Partition function of an Ising antiferromagnet on a prism over a 7-gon

Spins σ = ±1 on sites a to n have H = −ΣJσσ′ over 21 bonds.
J = −1: ab, ag, bc, cd, cj, el, fg, fm, hi, hn, ij, jk, lm, mn
J = −2: ah, bi, de, dk, ef, gn, kl
Bound ln Z at kT = 2.

Bounds are rounded outwards (lower ones down, upper ones up), and the gaps between them come from the printed numbers.

As a trial state, keep only the tree ag, ah, bi, cj, de, dk, ef, fm, gn, hi, jk, kl, mn. Correlations multiply along it, with t₁ = tanh(1/2) = 0.4621 and t₂ = tanh(1) = 0.7616, so the other bonds' J⟨σσ⟩ are: ab via hi, t₁t₂²; bc via ihagnmfedkj, −t₁⁶t₂⁶; cd via jk, t₁²t₂; el via dk, t₂³; fg via mn, t₁²t₂; hn via ag, t₁t₂²; ij via hagnmfedk, −t₁⁵t₂⁵; lm via kdef, t₁t₂⁴. Gibbs–Bogoliubov adds (2t₁²t₂ + 2t₁t₂² + t₂³ + t₁t₂⁴ − t₁⁵t₂⁵ − t₁⁶t₂⁶)/T to 14 ln 2 + 6 ln cosh(1/2) + 7 ln cosh(1), so ln Z ≥ 14.186. Retuning the tree's correlations gives 14.594, with fm moving most, to −0.79.

If a random tree contains each bond with probability ρ, then H is the mean of tree models with couplings J/ρ, and convexity bounds ln Z from above. With the two trees
ab, ag, ah, bi, cd, cj, de, ef, el, fm, hn, kl, mn
ah, bc, bi, de, dk, ef, fg, gn, hi, ij, jk, kl, lm
equally likely, ln Z ≤ 14 ln 2 + 12 ln cosh(1) + ln cosh(2) ≤ 16.235. Weighting all spanning trees by Π|J| makes ρ = |J| times the effective resistance: it runs from about 0.46 on el to about 0.77 on ef. The unrounded values give 16.273.

Any n sites can hold Σρ ≤ n − 1, and within that limit the best ρ evens out |J|/ρ. Taking the densest part each time, and then contracting it, gives the bonds among d, e, k, l, with Σ|J| = 7 for three tree bonds; then the rest, with Σ|J| = 21 for ten tree bonds. So ln Z ≤ 14 ln 2 + 3 ln cosh(7/6) + 10 ln cosh(21/20) ≤ 16.127, whatever the signs.

Splitting Z by the relative signs of some spins merges them into one, which feels the sum of their fields. Each line bounds one branch's ln Z with its own best ρ, after any constant ΣJσσ′/T among the merged spins.
d = l: field −c − 3e − 4k − m; 13 ln 2 + ln cosh(2) + ln cosh(3/2) + 10 ln cosh(21/20) ≤ 15.9151
d = −l: field −c − e + m; 13 ln 2 + 6 ln cosh(1) + 5 ln cosh(9/10) + ln cosh(1/2) ≤ 13.5329
d = l = f: field −c − 5e − g − 4k − 2m; 12 ln 2 + ln cosh(5/2) + ln cosh(2) + 9 ln cosh(19/18) ≤ 15.747
d = l = −f: field −c − e + g − 4k; 12 ln 2 + ln cosh(2) + 8 ln cosh(1) + 2 ln cosh(1/2) ≤ 13.354
d = −l = f: field −c − 3e − g; 12 ln 2 + ln cosh(3/2) + 5 ln cosh(1) + 3 ln cosh(5/6) + 2 ln cosh(1/2) ≤ 12.522
d = −l = −f: field −c + e + g + 2m; 12 ln 2 + 9 ln cosh(1) + 2 ln cosh(1/2) ≤ 12.463
The table sums Z over these branches and those of further splits, giving each its own retuned tree for the lower bound. The spins are picked greedily for the upper bound, in an untimed search. Gaps are relative to ln Z − 14 ln 2, which by enumeration is 5.416.
spins merged | ln Z ≥ | ln Z ≤ | gap | time
dl | 14.655 | 16.004 | 25% | 0.2 s
dlf | 14.745 | 15.903 | 21% | 0.2 s
dlfn | 14.849 | 15.831 | 18% | 0.4 s
dlfna | 14.965 | 15.767 | 15% | 0.7 s
dlfnac | 15.073 | 15.481 | 7.5% | 1 s
dlfnaci | 15.117 | 15.286 | 3.1% | 0.6 s
dlfnacij | 15.119 | 15.120 | 0.018% | 0.4 s

Of seven rings of 4 bonds, none is frustrated. Enumeration gives the levels −24 (×10), −22 (×8), −20 (×18), −18 (×38), … and ln Z = 15.120. Bethe's choice ρ = 1 gives 14.422, which the bounds already show to be too low. At other temperatures, without branching, ln Z is bounded as follows.
T | tree ≥ | exact | reweighted ≤
8 | 9.97 | 10.04 | 10.18
4 | 10.81 | 11.06 | 11.51
1 | 25.68 | 26.45 | 28.88
1/2 | 49.40 | 50.32 | 56.70